A band-filling lower bound for the Kondo lattice model on the honeycomb lattice at n = 1/2

Spin-½ electrons move on an infinite two-dimensional lattice with sites A and B in each cell. Each site i also has a localized spin ½, labelled i′. Each cell's bonds, with the far end's cell offset in brackets, are A–B, B–A(1,0), B–A(0,1). Each site has three bonds.

  H = −Σ_bonds t T_ij + Σ_sites J_K S_i·S_i′,

with T_ij = Σ_σ (c†_iσ c_jσ + h.c.), n_i = n_i↑ + n_i↓ and S_i the spin at i. Here t = 1 and J_K = 1. There are n = 1/2 electrons per site, or 1 per cell, and e is the ground-state energy per site. How well does Pauli's principle for composite fermions bound e?

Bounds are rounded outwards (lower ones down, upper ones up). Gaps and percentages come from the printed numbers.

All sites are equivalent, so a ground state averaged over lattice symmetries and spin rotations has ⟨n_iσ⟩ = 1/4. Let F_i = (S_i′·σ)c_i, with σ the Pauli matrices, and y = S_i·S_i′. Summed over spin, c†F = 2y and F†F = (3/4)n_i − 2y. The mean anticommutators are 1 for c and 3/4 − 2⟨y⟩ for F, with no cross term, and ⟨y⟩ ≥ −3/8 makes the latter at most 3/2. For any μ and λ, H − (μ − 3λ/4)N is a quadratic form in (c, F), and each level ε of the hopping matrix gives it the block [[ε − μ, 0.25 + λ/2], [0.25 + λ/2, λ]]. Since 0 ≤ A†A ≤ {A, A†} for any sum A of these operators, the matching block of occupations lies between 0 and diag(1, 3/2). Its least energy f is the sum of the negative eigenvalues of that diagonal matrix times the form's block. They solve E² − τE + D = 0, with τ the product's trace and D its determinant. With both spins,
  e ≥ 0.5μ − 0.375λ + 2 avg f(ε),
where avg is the mean over the levels.

At wave vector k the levels solve ε² − 3 − 2 cos k₁ − 2 cos k₂ − 2 cos(k₁ − k₂) = 0. Let w sum the products of t over the walks of j steps from A to each site. By j:
    1: 1 on B(−1,0), B(0,−1), B. Σw² = 3.
    2: 3 on A; 1 on A(−1,0), A(−1,1), A(0,−1), A(0,1), A(1,−1), A(1,0). Σw² = 15.
    3: 5 on B(−1,0), B(0,−1), B; 2 on B(−1,−1), B(−1,1), B(1,−1); 1 on B(−2,0), B(−2,1), B(0,−2), B(0,1), B(1,−2), B(1,0). Σw² = 93.
    4: 15 on A; 8 on A(−1,0), A(−1,1), A(0,−1), A(0,1), A(1,−1), A(1,0); 2 on A(−2,1), A(−1,−1), A(−1,2), A(1,−2), A(1,1), A(2,−1); 1 on A(−2,0), A(−2,2), A(0,−2), A(0,2), A(2,−2), A(2,0). Σw² = 639.
    5: 31 on 3 sites; 18 on 3 sites; 11 on 6 sites; 3 on 6 sites; 2 on 3 sites; 1 on 6 sites. Σw² = 4653.
    6: 93 on A; 60 on 6 sites; 24 on 6 sites; 15 on 6 sites; 3 on 12 sites; 1 on 6 sites. Σw² = 35169.
The moment M_j = avg ε^j is (−1)^j w at the start, and M_2j = Σw². So M_2 = 3, M_4 = 15, M_6 = 93 and M_8 = 639, and odd ones vanish.

A site's |t| add up to 3, so x = ε/3 lies in [−1, 1], and any polynomial p(x) ≤ f there gives a bound. It suffices that p ≤ 0, p ≤ τ and p² − τp + D ≥ 0, which exact root isolation confirms. The mean of x^j is M_j/3^j.
  μ = −1.1, λ = 0: τ = ε + 1.1, D = −0.09375, p = −1.027x² + 0.744x − 0.178, and −0.55 + 2(−0.178 − 1.027 × 1/3) gives e ≥ −1.5907.
  μ = −1.7, λ = 0: τ = ε + 1.7, D = −0.09375, p = −0.472x⁴ + 0.676x³ − 0.27x² + 0.062x − 0.055, and −0.85 + 2(−0.055 − 0.27 × 1/3 − 0.472 × 5/27) gives e ≥ −1.3149.
  μ = −1.6, λ = 0.1: τ = ε + 1.75, D = 0.15ε + 0.105, p = 0.812x⁶ − 0.543x⁵ − 1.326x⁴ + 1.331x³ − 0.226x² − 0.047x − 0.002, and −0.8375 + 2(−0.002 − 0.226 × 1/3 − 1.326 × 5/27 + 0.812 × 31/243) gives e ≥ −1.2762.
For the last, with each entry rounded from its exact value:
ε | τ | D | roots | f | p
−3 | −1.250 | −0.345 | −1.483, 0.233 | −1.483 | −1.483
−2.25 | −0.500 | −0.233 | −0.793, 0.293 | −0.793 | −0.802
−1.5 | 0.250 | −0.120 | −0.243, 0.493 | −0.243 | −0.255
−0.75 | 1.000 | −0.008 | −0.007, 1.007 | −0.007 | −0.030
0 | 1.750 | 0.105 | 0.062, 1.688 | 0 | −0.002
0.75 | 2.500 | 0.218 | 0.090, 2.410 | 0 | −0.013
1.5 | 3.250 | 0.330 | 0.105, 3.145 | 0 | −0.003
2.25 | 4.000 | 0.443 | 0.114, 3.886 | 0 | −0.007
3 | 4.750 | 0.555 | 0.120, 4.630 | 0 | −0.001

Upper bounds come from trial states. Uncorrelated sites, filled at random so as to minimize just the on-site terms, have energy −0.375. A Fermi sea among frozen local spins (hardly any net spin) gives e ≤ −1.1075. Separate strips holding 13/15 of the bonds, in matrix-product states of bond dimension 120, give e ≤ −1.0846. A gap is the distance from a lower bound to −1.1075, relative to the energy −0.375 + 1.1075 = 0.7325 gained over the uncorrelated sites.

Higher degrees use longer walks:
highest degree allowed | μ | λ | lower bound | gap | seconds
2 | −1.1 | 0 | −1.5907 | 66% | 0.3
4 | −1.7 | 0 | −1.3149 | 28% | 0.2
6 | −1.6 | 0.1 | −1.2762 | 23% | 0.2
8 | −1.64 | 0.07 | −1.2542 | 20% | 0.3
12 | −1.58 | 0.03 | −1.2462 | 19% | 0.5
16 | −1.59 | 0.03 | −1.2454 | 19% | 0.5
24 | −1.59 | 0.03 | −1.2450 | 19% | 0.7

Bounding the two parts of H separately gives −1.0993 for the free band (at degree 24) and −0.375 for the on-site term, or −1.4743 together, a gap of 50%. The table's last row closes 63% of that. With λ = 0, which leaves out the identity for F†F, degree 24 gives −1.2734 in place of −1.2450.

Anderson's bound instead spreads one cell of H − μN over equivalent terms of an operator h on the sites A00 B00 A01 A10, numbered from 1, and takes its lowest level over all particle numbers. Sites are named by position, so B10 is site B of cell (1,0). The best weights, at μ = −1.42, round to
  h = −3(T_12 + T_23 + T_24)/3 + 0.73(S_1·S_1′ + S_3·S_3′ + S_4·S_4′)/3 + 1.27 S_2·S_2′ + 0.6(n_1 + n_3 + n_4)/3 + 2.24 n_2.
With 0, 1, 2, … electrons the lowest levels are about 0.00, −1.09, −1.637, −1.627, −1.52, −1.20, −0.82, 1.69, 5.68. The proved minimum gives e ≥ [−1.6373 − 1.42]/2 ≥ −1.5287.
Below, J_K varies, and new upper bounds are from mean-field states or uncorrelated sites.
J_K | separate parts | degree 24 | cluster | upper bound
0.25 | −1.1930 | −1.1140 | −1.5016 | −1.0939
0.5 | −1.2868 | −1.1438 | −1.5065 | −1.0963
1 | −1.4743 | −1.2450 | −1.5287 | −1.1075
2 | −1.8493 | −1.5165 | −1.6423 | −1.1518
4 | −2.5993 | −2.1740 | −2.2064 | −1.5000
The cluster never beats the degree-24 bound here.

Result: −1.2450 ≤ e ≤ −1.1075, a gap of 19%. The lower bound comes from band filling at degree 24, by a separate certificate that is not shown.